Casimir inequalities for a spin-½ Heisenberg strip with five sites and three triangles per cell

Each cell n ∈ ℤ has spins aₙ, bₙ, cₙ, dₙ and fₙ of length ½ (ħ = 1), and

H = Σₙ [aₙ·bₙ + aₙ·cₙ + bₙ·fₙ + cₙ·fₙ + bₙ·cₙ + bₙ·dₙ + cₙ·dₙ + fₙ·aₙ₊₁].

Bound the ground-state energy per cell, e, in exact rationals by adding angular momenta.

Bounds and percentage ranges are rounded outwards (lower ends down, upper ends up), but a fraction's decimal after ≈ is rounded to the nearest. The gap and percentages come from the printed bounds.

Averaged over n, let x = ⟨aₙ·bₙ + aₙ·cₙ + bₙ·fₙ + cₙ·fₙ⟩/4, y = ⟨bₙ·cₙ⟩, z = ⟨bₙ·dₙ + cₙ·dₙ⟩/2 and u = ⟨fₙ·aₙ₊₁⟩, so that e = 4x + y + 2z + u. A block here is two groups of spins, with one coupling inside each and one between them. The pairs in a group of total length A add up to [A(A + 1) − Σs(s + 1)]/2, and groups of lengths A ≥ B have a scalar product in [−B(A + 1), AB]. A block's lowest level, averaged over its images under the lattice's symmetries, is a linear inequality on the means, and a linear program combines these.

Single bonds give x ≥ −3/4, y ≥ −3/4, z ≥ −3/4 and u ≥ −3/4, so e ≥ −3 − 3/4 − 3/2 − 3/4 = −6.

Blocks of three spins:
- a₁·(b₁ + c₁) ≥ −½×(1 + 1), so x ≥ −1/2 (the last optimum had −3/4).
- (a₁ + b₁ + c₁)² ≥ 3/4 (spin ½ or more) puts its three pairs' sum at or above (3/4 − 3×3/4)/2, so 2x + y ≥ −3/4 (was −9/4).
- a₂·(f₁ + b₂) ≥ −½×(1 + 1), so x + u ≥ −1 (was −3/2).
- d₁·(b₁ + c₁) ≥ −½×(1 + 1), so z ≥ −1/2 (was −3/4).
Then e = x + (2x + y) + (x + u) + 2z ≥ −1/2 − 3/4 − 1 − 1 = −13/4 = −3.25. An optimal point is x = −1/2, y = 1/4, z = −1/2, u = −1/2.

Blocks of up to four spins:
- b₁·(a₁ + d₁ + f₁) ≥ −½×(3/2 + 1), so 2x + z ≥ −5/4 (was −3/2).
- a₂·(f₁ + b₂ + c₂) ≥ −½×(3/2 + 1), so 2x + u ≥ −5/4 (was −3/2).
- (b₁ + c₁ + d₁)² ≥ 3/4 (spin ½ or more) puts its three pairs' sum at or above (3/4 − 3×3/4)/2, so y + 2z ≥ −3/4.
Then e = (1/3)(2x + y) + (2/3)(2x + z) + (2x + u) + (2/3)(y + 2z) ≥ −1/4 − 5/6 − 5/4 − 1/2 = −17/6 ≈ −2.8333. An optimal point is x = −5/12, y = 1/12, z = −5/12, u = −5/12.

Blocks of five spins:
- With b₁ + c₁ of length 0 or 1, 2 (b₁ + c₁)·(a₁ + d₁ + f₁) + 5 b₁·c₁ is at least 0 − 15/4 = −15/4 or −5 + 5/4 = −15/4, so 8x + 5y + 4z ≥ −15/4 (was −55/12).
Then e = (1/10)(8x + 5y + 4z) + (3/5)(2x + z) + (2x + u) + (1/2)(y + 2z) ≥ −3/8 − 3/4 − 5/4 − 3/8 = −11/4 = −2.75. An optimal point is x = −3/8, y = 1/4, z = −1/2, u = −1/2. Such blocks of six gain nothing in x, y, z and u alone.

All two-group blocks of up to six among seven consecutive spins (ordered a₁, b₁, c₁, d₁, f₁, a₂, …), with 16 unknowns, stay at −11/4.

From above, take products of blocks in which two groups at full length are coupled to their least total spin. The projection theorem gives the moments, and a bond between blocks has their product. Periods of 1 and 2 cells were searched.
- Single spins, repeated every two cells: point a₁, d₁, f₁, b₂, c₂ up and b₁, c₁, a₂, d₂, f₂ down. Then x = −1/4, y = 1/4, z = −1/4 and u = −1/4, so e ≤ −3/2 = −1.5.
- Pairs, repeated every two cells: couple a₁ with b₁ to a singlet, so that ⟨a₁·b₁⟩ = −3/4; likewise c₁ with d₁; likewise f₁ with a₂; likewise b₂ with d₂; likewise c₂ with f₂. Then x = (−2×3/4 + 6×0)/8 = −3/16, y = 0, z = (−2×3/4 + 2×0)/4 = −3/8 and u = (−3/4 + 0)/2 = −3/8, so e ≤ −15/8 = −1.875.
- Up to five spins, repeated every two cells: couple a₁ + d₁ + f₁ (spin 3/2) with b₁ + c₁ (spin 1) to total spin ½, pointing up, so that, for example, ⟨a₁·b₁⟩ = −5/12, ⟨aᶻ₁⟩ = 5/18 and ⟨bᶻ₁⟩ = −1/6; likewise a₂ + d₂ + f₂ with b₂ + c₂, pointing down. Then x = −5/12, y = 1/4, z = −5/12 and u = −25/324, so e ≤ −377/162 ≈ −2.3272.

Numerically, weighted clusters of 13 spins certify e ≥ −2.534 (0.4 s for the best cluster tried), and a matrix-product state of bond dimension 32 certifies e ≤ −2.494 (1 s). The gap between the rational bounds −11/4 and −377/162 is 0.423, about 17% of |e| ≈ 2.494. By the numerical bounds, the rational lower bound's own error is 51 to 61% of that gap.

The matrix-product state has x = −0.371, y = 0.250, z = −0.457 and u = −0.347 (uncertified). Its excess over −11/4 is the sum of each inequality's slack times its multiplier:

inequality | slack | multiplier | product
8x + 5y + 4z ≥ −15/4 | 0.204 | 1/10 | 0.020
2x + z ≥ −5/4 | 0.051 | 3/5 | 0.031
2x + u ≥ −5/4 | 0.161 | 1 | 0.161
y + 2z ≥ −3/4 | 0.086 | 1/2 | 0.043

These products, from the rounded means, add up to 0.255.

With coupling J on the u bonds, e = 4x + y + 2z + Ju. The inequalities above give:

J | optimal x, y, z, u | e ≥
0 to 2 | −3/8, 1/4, −1/2, −1/2 | −9/4 − (1/2)J
2 to 4 | −1/4, −1/12, −1/3, −3/4 | −7/4 − (3/4)J